A lower bound worked in full for thioacrolein (H₂CCHCHS) with C1–C2 at 2 Å, (4e, 4o)

The model geometry is planar Cs, with these bond lengths in Å: C1–C2 1.35; C2–C3 1.45; C3–S 1.63; C1–H1 1.09; C1–H2 1.09; C2–H3 1.09; C3–H4 1.10. Angles: C3–C2–C1 122°, S–C3–C2 125°, H3–C2–C1 121°, H1–C1–C2 122°, H2–C1–C2 121°, H4–C3–C2 115°. Dihedrals: S–C3–C2–C1 180°, C3–C2–C1–H1 180°. From there C1–C2 is set to 2 Å, the pieces moving rigidly. H is the Coulomb Hamiltonian of 4 electrons in the 4 natural orbitals of a ¹A′ CASSCF/6-31G solution, with 17 inner orbitals (15 a′, 2 a″) kept full.

Orbitals (Cs labels; main atomic weights):
1 (a′): σ(C1–C2); C1 2p 38%, C2 2p 38%
2 (a″): π(C1–C2); C1 2p 46%, C2 2p 43%
3 (a″): π*(C1–C2); C1 2p 53%, C2 2p 38%
4 (a′): σ*(C1–C2); C1 2p 34%, C2 2p 33%, C1/C2 2s 30%

With E_pq = Σ_σ a†_pσ a_qσ, and leaving out the constant energy of the nuclei and inner orbitals, H = Σ h_pq E_pq + ½ Σ (pq|rs)(E_pq E_rs − δ_qr E_ps). The integrals below, rounded to whole millihartrees (mEh), define this finite model, whose lower bounds say nothing about the continuum. Those not related to them by permutation symmetry are zero.
h₁₁ = −1808, h₂₂ = −1405, h₃₃ = −1343, h₄₄ = −1445, h₁₄ = −4, h₂₃ = 40
(11|11) = 534, (22|22) = 359, (33|33) = 392, (44|44) = 550, (11|22) = 389, (11|33) = 393, (11|44) = 527, (22|33) = 371, (22|44) = 400, (33|44) = 414
(12|12) = 32, (13|13) = 17, (14|14) = 162, (23|23) = 149, (24|24) = 23, (34|34) = 30
(11|23) = −20, (12|13) = −3, (12|24) = 1, (12|34) = −29, (13|24) = −20, (13|34) = 4, (14|23) = −122, (14|33) = 16, (14|44) = −1, (22|23) = −15, (23|33) = −35, (23|44) = −20, (24|34) = −2

Enclose its lowest singlet energy E by a trial state and a certificate short enough to check.

Energy bounds are rounded outwards (lower ones down, upper ones up), and floors on eigenvalues and the certificate's constant are rounded down. Gaps come from the printed energies.

The determinant Φ with occupations |2200⟩ has E₀ = 2h₁₁ + 2h₂₂ + (11|11) + (22|22) + 4(11|22) − 2(12|12) = −4041. These orthogonal functions have its spin:
E₃₂²Φ/2, with coupling to Φ (23|23) = 149, lies −2h₂₂ + 2h₃₃ − (22|22) + (33|33) − 4(11|22) + 4(11|33) + 2(12|12) − 2(13|13) = 203 above it
E₄₁²Φ/2, with coupling to Φ (14|14) = 162, lies −2h₁₁ + 2h₄₄ − (11|11) + (44|44) − 4(11|22) + 4(22|44) + 2(12|12) − 2(24|24) = 804 above it
E₃₁²E₄₂²Φ/4, with coupling to Φ 0
E₃₂E₄₁Φ, with squared norm 4 and coupling to Φ −2(13|24) + 4(14|23) = −448
On Φ and these, H − E₀ has the lower triangle [0; 149, 203; 162, 0, 804; 0, 162, 149, 1003; −448, −430, −430, −448, 3176]. The coefficients 1, −0.43, −0.16, 0.11, 0.07 give E ≤ −4041 − 148.8354/1.2422 ≤ −4160.81. Full CI, which is numerically exact, gives E ≤ −4170.418, so the correlation energy E₀ − E is 129.418 mEh.

On 4 electrons, H is a sum over pairs of K = (h + h′)/3 + v, where h and h′ act on the pair's two electrons and v is their repulsion. A singlet has on average 3 singlet and 3 triplet pairs. Each costs at least K's lowest eigenvalue for its spin (the D condition). The normalized pair 11 has 2×(−1808)/3 + 534 = −671.3, and 12 has (−1808 − 1405)/3 + 389 ± 32. Here are K's blocks, as rounded lower triangles, each with a floor on its eigenvalues that was proved by exact elimination.
Singlet 11, 14, 22, 23, 33, 44: [−671.3; −1.9, −395.3; 32.0, 1.4, −577.7; −4.2, −49.0, −2.4, −396.0; 17.0, 5.7, 149.0, −30.6, −503.3; 162.0, −3.3, 23.0, −2.8, 30.0, −413.3] ≥ −753.1
Singlet 12, 13, 24, 34: [−650.0; −9.7, −640.3; −0.3, −151.0, −527.0; −142.0, 18.7, −8.7, −485.3] ≥ −745.7
Triplet 12, 13, 24, 34: [−714.0; −3.7, −674.3; 2.3, 93.0, −573.0; 102.0, −10.7, −4.7, −545.3] ≥ −762.2
Triplet 14, 23: [−719.3; −9.0, −694.0] ≥ −722.3
So E ≥ −3×753.1 − 3×762.2 = −4545.9, a gap of 290% of the correlation energy.

Holes give the Q condition. The full shell has the Fock elements F₁₁ = −1808 + 534 + 2×389 − 32 + 2×393 − 17 + 2×527 − 162 = 1133, F₂₂ = −1405 + 359 + 2×389 − 32 + 2×371 − 149 + 2×400 − 23 = 1070, F₃₃ = −1343 + 392 + 2×393 − 17 + 2×371 − 149 + 2×414 − 30 = 1209, F₄₄ = −1445 + 550 + 2×527 − 162 + 2×400 − 23 + 2×414 − 30 = 1572, F₁₄ = 22 and F₂₃ = −85, and the energy tr(h + F) = −1017. Its 4 holes have −F for h and the same repulsion, and form 3 singlet and 3 triplet pairs.
Singlet 11, 14, 22, 23, 33, 44: [−221.3; −10.4, −212.7; 32.0, 1.4, −354.3; −4.2, −49.0, 18.9, −239.7; 17.0, 5.7, 149.0, −9.4, −414.0; 162.0, −11.8, 23.0, −2.8, 30.0, −498.0] ≥ −576.8
Singlet 12, 13, 24, 34: [−313.3; 5.3, −370.7; −6.3, −151.0, −457.7; −142.0, 12.7, 6.3, −483.0] ≥ −578.5
Triplet 12, 13, 24, 34: [−377.3; 11.3, −404.7; 8.3, 93.0, −503.7; 102.0, −4.7, 10.3, −543.0] ≥ −594.4
Triplet 14, 23: [−536.7; −9.0, −537.7] ≥ −546.3
So E ≥ −1017 − 3×578.5 − 3×594.4 = −4535.7, a gap of 282%.

Subtracting squares first does better. Let γ_pq = ⟨E_pq⟩ and Γ_pq,rs = Σ_στ ⟨a†_pσ a†_qτ a_sτ a_rσ⟩ = Γ_qp,sr = Γ_rs,pq in a real state, so that ⟨H⟩ = Σ h_pq γ_pq + ½ Σ (pr|qs) Γ_pq,rs. ‖B‖² is ⟨B†B⟩ summed over any spin components, P†_pq = a†_p↑a†_q↓ + a†_q↑a†_p↓ (one term if p = q), and σ_pq = a†_p σ a_q with Pauli's matrices.
s₁ = ‖E₁₄ − 0.68E₂₃ − 0.47E₃₂ + 0.27E₄₁‖² = 0.0729γ₁₁ + 0.2209γ₂₂ + 0.4624γ₃₃ + γ₄₄ + 1.0729Γ₁₄,₄₁ + 0.6833Γ₂₃,₃₂ + 0.54Γ₁₁,₄₄ − 1.3072Γ₁₂,₄₃ − 1.6138Γ₁₃,₄₂ + 0.6392Γ₂₂,₃₃
s₂ = ‖E₁₂ − 0.58E₄₃‖² = γ₂₂ + 0.3364γ₃₃ + Γ₁₂,₂₁ + 0.3364Γ₃₄,₄₃ − 1.16Γ₁₃,₂₄
s₃ = ‖E₁₄ + 0.23E₃₃ − 0.22E₃₂ + 0.17E₄₁‖² = 0.0289γ₁₁ + 0.0484γ₂₂ + 0.0529γ₃₃ + γ₄₄ − 0.1012γ₂₃ + 1.0289Γ₁₄,₄₁ + 0.0484Γ₂₃,₃₂ + 0.0529Γ₃₃,₃₃ + 0.34Γ₁₁,₄₄ − 0.44Γ₁₂,₄₃ − 0.0748Γ₁₃,₄₂ + 0.5382Γ₁₃,₄₃ − 0.1012Γ₂₃,₃₃
s₄ = ‖P†₁₁ + 0.2P†₄₄ + 0.11P†₂₂ + 0.04P†₃₃‖² = 1.0537 − γ₁₁ − 0.0121γ₂₂ − 0.0016γ₃₃ − 0.04γ₄₄ + 0.5Γ₁₁,₁₁ + 0.00605Γ₂₂,₂₂ + 0.0008Γ₃₃,₃₃ + 0.02Γ₄₄,₄₄ + 0.11Γ₁₁,₂₂ + 0.04Γ₁₁,₃₃ + 0.2Γ₁₁,₄₄ + 0.0044Γ₂₂,₃₃ + 0.022Γ₂₂,₄₄ + 0.008Γ₃₃,₄₄
s₅ = ‖σ₁₁ + 0.48σ₂₂‖² = 3γ₁₁ + 0.6912γ₂₂ − 3Γ₁₁,₁₁ − 0.96Γ₁₂,₁₂ − 1.92Γ₁₂,₂₁ − 0.6912Γ₂₂,₂₂
s₆ = ‖P†₁₂ − 0.32P†₃₄ − 0.08P†₁₃ + 0.06P†₂₄‖² = 2.2248 − 1.0064γ₁₁ − 1.0036γ₂₂ − 0.1088γ₃₃ − 0.106γ₄₄ − 0.1712γ₁₄ + 0.1984γ₂₃ + Γ₁₂,₁₂ + Γ₁₂,₂₁ + 0.0064Γ₁₃,₁₃ + 0.0064Γ₁₃,₃₁ + 0.0036Γ₂₄,₂₄ + 0.0036Γ₂₄,₄₂ + 0.1024Γ₃₄,₃₄ + 0.1024Γ₃₄,₄₃ − 0.16Γ₁₂,₁₃ + 0.12Γ₁₂,₂₄ − 0.16Γ₁₂,₃₁ − 0.64Γ₁₂,₃₄ + 0.12Γ₁₂,₄₂ − 0.64Γ₁₂,₄₃ − 0.0096Γ₁₃,₂₄ + 0.0512Γ₁₃,₃₄ − 0.0096Γ₁₃,₄₂ + 0.0512Γ₁₃,₄₃ − 0.0384Γ₂₄,₃₄ − 0.0384Γ₂₄,₄₃
s₇ = ‖P†₂₂ + 0.41P†₃₃ + 0.16P†₂₃‖² = 1.2193 − 1.0256γ₂₂ − 0.1937γ₃₃ − 0.4512γ₂₃ + 0.5Γ₂₂,₂₂ + 0.0256Γ₂₃,₂₃ + 0.0256Γ₂₃,₃₂ + 0.08405Γ₃₃,₃₃ + 0.32Γ₂₂,₂₃ + 0.41Γ₂₂,₃₃ + 0.1312Γ₂₃,₃₃
s₈ = ‖P†₂₂ + 0.4P†₃₃ − 0.13P†₁₁ + 0.02P†₄₄‖² = 1.1773 − 0.0169γ₁₁ − γ₂₂ − 0.16γ₃₃ − 0.0004γ₄₄ + 0.00845Γ₁₁,₁₁ + 0.5Γ₂₂,₂₂ + 0.08Γ₃₃,₃₃ + 0.0002Γ₄₄,₄₄ − 0.13Γ₁₁,₂₂ − 0.052Γ₁₁,₃₃ − 0.0026Γ₁₁,₄₄ + 0.4Γ₂₂,₃₃ + 0.02Γ₂₂,₄₄ + 0.008Γ₃₃,₄₄
s₉ = ‖P†₁₃ − 0.31P†₂₄ + 0.15P†₁₂ + 0.15P†₃₄‖² = 2.2822 − 1.0225γ₁₁ − 0.1186γ₂₂ − 1.0225γ₃₃ − 0.1186γ₄₄ − 0.207γ₁₄ − 0.207γ₂₃ + 0.0225Γ₁₂,₁₂ + 0.0225Γ₁₂,₂₁ + Γ₁₃,₁₃ + Γ₁₃,₃₁ + 0.0961Γ₂₄,₂₄ + 0.0961Γ₂₄,₄₂ + 0.0225Γ₃₄,₃₄ + 0.0225Γ₃₄,₄₃ + 0.3Γ₁₂,₁₃ − 0.093Γ₁₂,₂₄ + 0.3Γ₁₂,₃₁ + 0.045Γ₁₂,₃₄ − 0.093Γ₁₂,₄₂ + 0.045Γ₁₂,₄₃ − 0.62Γ₁₃,₂₄ + 0.3Γ₁₃,₃₄ − 0.62Γ₁₃,₄₂ + 0.3Γ₁₃,₄₃ − 0.093Γ₂₄,₃₄ − 0.093Γ₂₄,₄₃

In ⟨H⟩ − 140s₁ − 36s₂ − 47s₃ − 301.4s₄ − 36.2s₅ − 57s₆ − 60.2s₇ − 37s₈ − 8s₉, these coefficients change:
constant: −1.0537×301.4 − 2.2248×57 − 1.2193×60.2 − 1.1773×37 − 2.2822×8 ≥ −579.62
γ₁₁: −1808 − 0.0729×140 − 0.0289×47 + 301.4 − 3×36.2 + 1.0064×57 + 0.0169×37 + 1.0225×8 ≈ −1560.59
γ₂₂: −1405 − 0.2209×140 − 36 − 0.0484×47 + 0.0121×301.4 − 0.6912×36.2 + 1.0036×57 + 1.0256×60.2 + 37 + 0.1186×8 ≈ −1338.68
γ₃₃: −1343 − 0.4624×140 − 0.3364×36 − 0.0529×47 + 0.0016×301.4 + 0.1088×57 + 0.1937×60.2 + 0.16×37 + 1.0225×8 ≈ −1389.89
γ₄₄: −1445 − 140 − 47 + 0.04×301.4 + 0.106×57 + 0.0004×37 + 0.1186×8 ≈ −1612.94
γ₁₄: −8 + 0.1712×57 + 0.207×8 ≈ 3.41
γ₂₃: 80 + 0.1012×47 − 0.1984×57 + 0.4512×60.2 + 0.207×8 ≈ 102.27
Γ₁₁,₁₁: 267 − 0.5×301.4 + 3×36.2 − 0.00845×37 ≈ 224.59
Γ₁₂,₁₂: 389 + 0.96×36.2 − 57 − 0.0225×8 ≈ 366.57
Γ₁₂,₂₁: 32 − 36 + 1.92×36.2 − 57 − 0.0225×8 ≈ 8.32
Γ₁₃,₁₃: 393 − 0.0064×57 − 8 ≈ 384.64
Γ₁₃,₃₁: 17 − 0.0064×57 − 8 ≈ 8.64
Γ₁₄,₄₁: 162 − 1.0729×140 − 1.0289×47 ≈ −36.56
Γ₂₂,₂₂: 179.5 − 0.00605×301.4 + 0.6912×36.2 − 0.5×60.2 − 0.5×37 ≈ 154.1
Γ₂₃,₂₃: 371 − 0.0256×60.2 ≈ 369.46
Γ₂₃,₃₂: 149 − 0.6833×140 − 0.0484×47 − 0.0256×60.2 ≈ 49.52
Γ₂₄,₂₄: 400 − 0.0036×57 − 0.0961×8 ≈ 399.03
Γ₂₄,₄₂: 23 − 0.0036×57 − 0.0961×8 ≈ 22.03
Γ₃₃,₃₃: 196 − 0.0529×47 − 0.0008×301.4 − 0.08405×60.2 − 0.08×37 ≈ 185.25
Γ₃₄,₃₄: 414 − 0.1024×57 − 0.0225×8 ≈ 407.98
Γ₃₄,₄₃: 30 − 0.3364×36 − 0.1024×57 − 0.0225×8 ≈ 11.87
Γ₄₄,₄₄: 275 − 0.02×301.4 − 0.0002×37 ≈ 268.96
Γ₁₁,₂₂: 32 − 0.11×301.4 + 0.13×37 ≈ 3.66
Γ₁₁,₃₃: 17 − 0.04×301.4 + 0.052×37 ≈ 6.87
Γ₁₁,₄₄: 162 − 0.54×140 − 0.34×47 − 0.2×301.4 + 0.0026×37 ≈ 10.24
Γ₁₂,₁₃: −40 + 0.16×57 − 0.3×8 = −33.28
Γ₁₂,₂₄: 2 − 0.12×57 + 0.093×8 ≈ −4.1
Γ₁₂,₃₁: −6 + 0.16×57 − 0.3×8 = 0.72
Γ₁₂,₃₄: −40 + 0.64×57 − 0.045×8 = −3.88
Γ₁₂,₄₂: −0.12×57 + 0.093×8 ≈ −6.1
Γ₁₂,₄₃: −244 + 1.3072×140 + 0.44×47 + 0.64×57 − 0.045×8 ≈ −4.19
Γ₁₃,₂₄: −58 + 1.16×36 + 0.0096×57 + 0.62×8 ≈ −10.73
Γ₁₃,₃₄: 8 − 0.0512×57 − 0.3×8 ≈ 2.68
Γ₁₃,₄₂: −244 + 1.6138×140 + 0.0748×47 + 0.0096×57 + 0.62×8 ≈ −9.05
Γ₁₃,₄₃: 32 − 0.5382×47 − 0.0512×57 − 0.3×8 ≈ 1.39
Γ₂₂,₂₃: −30 − 0.32×60.2 ≈ −49.26
Γ₂₂,₃₃: 149 − 0.6392×140 − 0.0044×301.4 − 0.41×60.2 − 0.4×37 ≈ 18.7
Γ₂₂,₄₄: 23 − 0.022×301.4 − 0.02×37 ≈ 15.63
Γ₂₃,₃₃: −70 + 0.1012×47 − 0.1312×60.2 ≈ −73.14
Γ₂₄,₃₄: −40 + 0.0384×57 + 0.093×8 ≈ −37.07
Γ₂₄,₄₃: −4 + 0.0384×57 + 0.093×8 ≈ −1.07
Γ₃₃,₄₄: 30 − 0.008×301.4 − 0.008×37 ≈ 27.29
Sharing each, unrounded, among its equal moments gives new integrals, and a new K.
Singlet 11, 14, 22, 23, 33, 44: [−591.22; 0.80, −567.41; 3.66, 1.41, −584.26; −4.24, −49.00, −10.73, −490.54; 6.87, 5.66, 18.70, −27.61, −556.09; 10.24, −0.61, 15.63, −2.83, 27.29, −537.36] ≥ −593.73
Singlet 12, 13, 24, 34: [−591.53; 0.76, −590.22; −4.53, −9.89, −562.82; −4.04, 2.60, −2.02, −581.09] ≥ −593.71
Triplet 12, 13, 24, 34: [−608.18; 0.04, −607.49; 0.43, −0.84, −606.87; 0.16, 0.08, −0.96, −604.83] ≥ −608.53
Triplet 14, 23: [−494.28; −9.00, −589.59] ≥ −590.44
So E ≥ −579.62 − 3×593.73 − 3×608.53 = −4186.40, a gap of 12%, and with the short trial state −4186.40 ≤ E ≤ −4160.81.

What each square buys, with the weights optimized afresh each time:
square | E ≥ with those up to it | E ≥ with all but it
s₁ | −4332.7 | −4491
s₂ | −4285.6 | −4228.4
s₃ | −4274.9 | −4200.3
s₄ | −4269.4 | −4258.1
s₅ | −4218.8 | −4259.3
s₆ | −4213.5 | −4212.5
s₇ | −4195.9 | −4201.6
s₈ | −4188.7 | −4192.7
s₉ | −4186.1 | −4188.7

A semidefinite program over all squares of aa, a†a† and a†a (DQG) certifies −4175.78 (a gap of 4.1%, in 0.02 s). Adding T1 and T2′, the sums of two squares of cubic operators whose three-electron terms cancel, gives −4170.971 (a gap of 0.43%, in 0.04 s).